Hydrogen at the focus of a hard half spheroid

Let r₁ and r₂ be the distances from z = −1 and z = 1 on the axis. An electron is kept to r₁ + r₂ < 6 and z > 0, with ψ = 0 on the boundary and H = −½∇² − 1/r₂, in atomic units. Enclose E, the lowest level with L_z = 1, in the 3D continuum.

Bounds are rounded outwards (lower ones down, upper ones up), as are the least and greatest ratios before they are added. Gaps come from the printed numbers.

Removing the wall gives E ≥ −1/8. The ball of radius 1 about the nucleus fits inside, so a local-energy bound in it gives E ≤ 8.224. The ball of radius 3 contains the cavity, so a local-energy bound in it gives E ≥ 0.4812.

With ξ, η = (r₁ ± r₂)/2 and ψ = (x + iy) f(ξ)g(η), 2r₁r₂(H − ε)ψ/ψ = α(ξ) + β(η), where
  αf = (1 − ξ²)f″ − 4ξf′ − (2εξ² + 2ξ)f,
  βg = (η² − 1)g″ + 4ηg′ + (2εη² − 2η)g.
For positive f and g that vanish at the wall, min α + min β ≥ 0 proves E ≥ ε, and max α + max β ≤ 0 proves E ≤ ε, since (H − ε)ψ/ψ then has one sign (Barta). Put ξ = 1 + 2t in f and η = 1 − t in g, with derivatives in t from now on. When a quotient's numerator and denominator are expanded in t^j(1 − t)^(n − j), it is a weighted mean of the ratios of their coefficients.

At ε = 1.16:
  αf = −(t + t²)f″ − (2 + 4t)f′ − (4.32 + 13.28t + 9.28t²)f, and a finite α needs f″(1) = −3f′(1),
  f = (1 − t)(52 + 31t − 65t² + 19t⁴ − 5t⁵) = 52 − 21t − 96t² + 65t³ + 19t⁴ − 24t⁵ + 5t⁶,
  α = (−182.64 − 122.48t + 268.56t² − 92.48t³ + 41.12t⁴ + 39.28t⁵ − 109.92t⁶ + 46.4t⁷)/(52 + 31t − 65t² + 19t⁴ − 5t⁵),
  with ratios −182.64/52 ≈ −3.5123, −1400.96/395 ≈ −3.5467, −4301.76/1213 ≈ −3.5464, −6979.28/1960 ≈ −3.5609, −6485.2/1809 ≈ −3.5850, −3379.28/959 ≈ −3.5238, −948.48/272 ≈ −3.4871, −112.16/32 ≈ −3.5050.
  βg = −(2t − t²)g″ − (4 − 4t)g′ + (0.32 − 2.64t + 2.32t²)g, and a finite β needs g″(1) = 0,
  g = (1 − t)(11 + 2t − t²) = 11 − 9t − 3t² + t³,
  β = (39.52 + 7.6t + 1.92t² + 7.28t³ − 2.32t⁴)/(11 + 2t − t²),
  with ratios 39.52/11 ≈ 3.5927, 165.68/46 ≈ 3.6017, 261.84/71 ≈ 3.6879, 192/48 ≈ 4.0000, 54/12 ≈ 4.5000.
Since −3.585 + 3.592 > 0, E ≥ 1.16.

At ε = 1.4:
  αf = −(t + t²)f″ − (2 + 4t)f′ − (4.8 + 15.2t + 11.2t²)f,
  f = (1 − t)(5 + 6t − 5t² − 8t³ + 8t⁴ − 2t⁵) = 5 + t − 11t² − 3t³ + 16t⁴ − 10t⁵ + 2t⁶,
  α = (−26 − 44.8t + 82.8t² − 12.8t³ − 68.8t⁴ + 85.6t⁵ − 59.2t⁶ + 22.4t⁷)/(5 + 6t − 5t² − 8t³ + 8t⁴ − 2t⁵),
  with ratios −26/5 ≈ −5.200, −226.8/41 ≈ −5.532, −732/136 ≈ −5.382, −1180.8/232 ≈ −5.090, −1098/221 ≈ −4.968, −587.6/119 ≈ −4.938, −182.4/34 ≈ −5.365, −20.8/4 ≈ −5.200.
  βg = −(2t − t²)g″ − (4 − 4t)g′ + (0.8 − 3.6t + 2.8t²)g,
  g = (1 − t),
  β = 4.8 − 3.6t + 2.8t²,
  with ratios 4.8/1 ≈ 4.800, 6/2 ≈ 3.000, 4/1 ≈ 4.000.
Since −4.93 + 4.80 < 0, E ≤ 1.4.

Polynomials fitted to flatten α and β do better, and are checked exactly. Numerical solutions guide the fits and each ε. The ranges are taken at ε ≈ E, and gaps are relative to the rise 1.32 above the free level. Degrees 2 and 3 gave no enclosure.
degree | range of α | range of β | lower | upper | relative gap | seconds
4 | 0.19 | 0.15 | 1.160 | 1.225 | 0.049 | 0.2
6 | 0.0039 | 0.0062 | 1.1921 | 1.1939 | 0.0014 | 0.1
8 | 6.6e-5 | 2.9e-4 | 1.192951 | 1.193013 | 4.7e-5 | 0.2
11 | 5.4e-7 | 2.4e-6 | 1.19298150 | 1.19298201 | 3.9e-7 | 0.2
15 | 6.5e-10 | 3.5e-9 | 1.19298175148 | 1.19298175221 | 5.5e-10 | 0.3
α and β approach the separation constants −3.770 and 3.770 (uncertified).

Varying the wall's ξ:
wall's ξ | lower | upper
2.4 | 2.21042 | 2.21043
3 | 1.19298 | 1.19299
3.8 | 0.60807 | 0.60808
4.6 | 0.33566 | 0.33567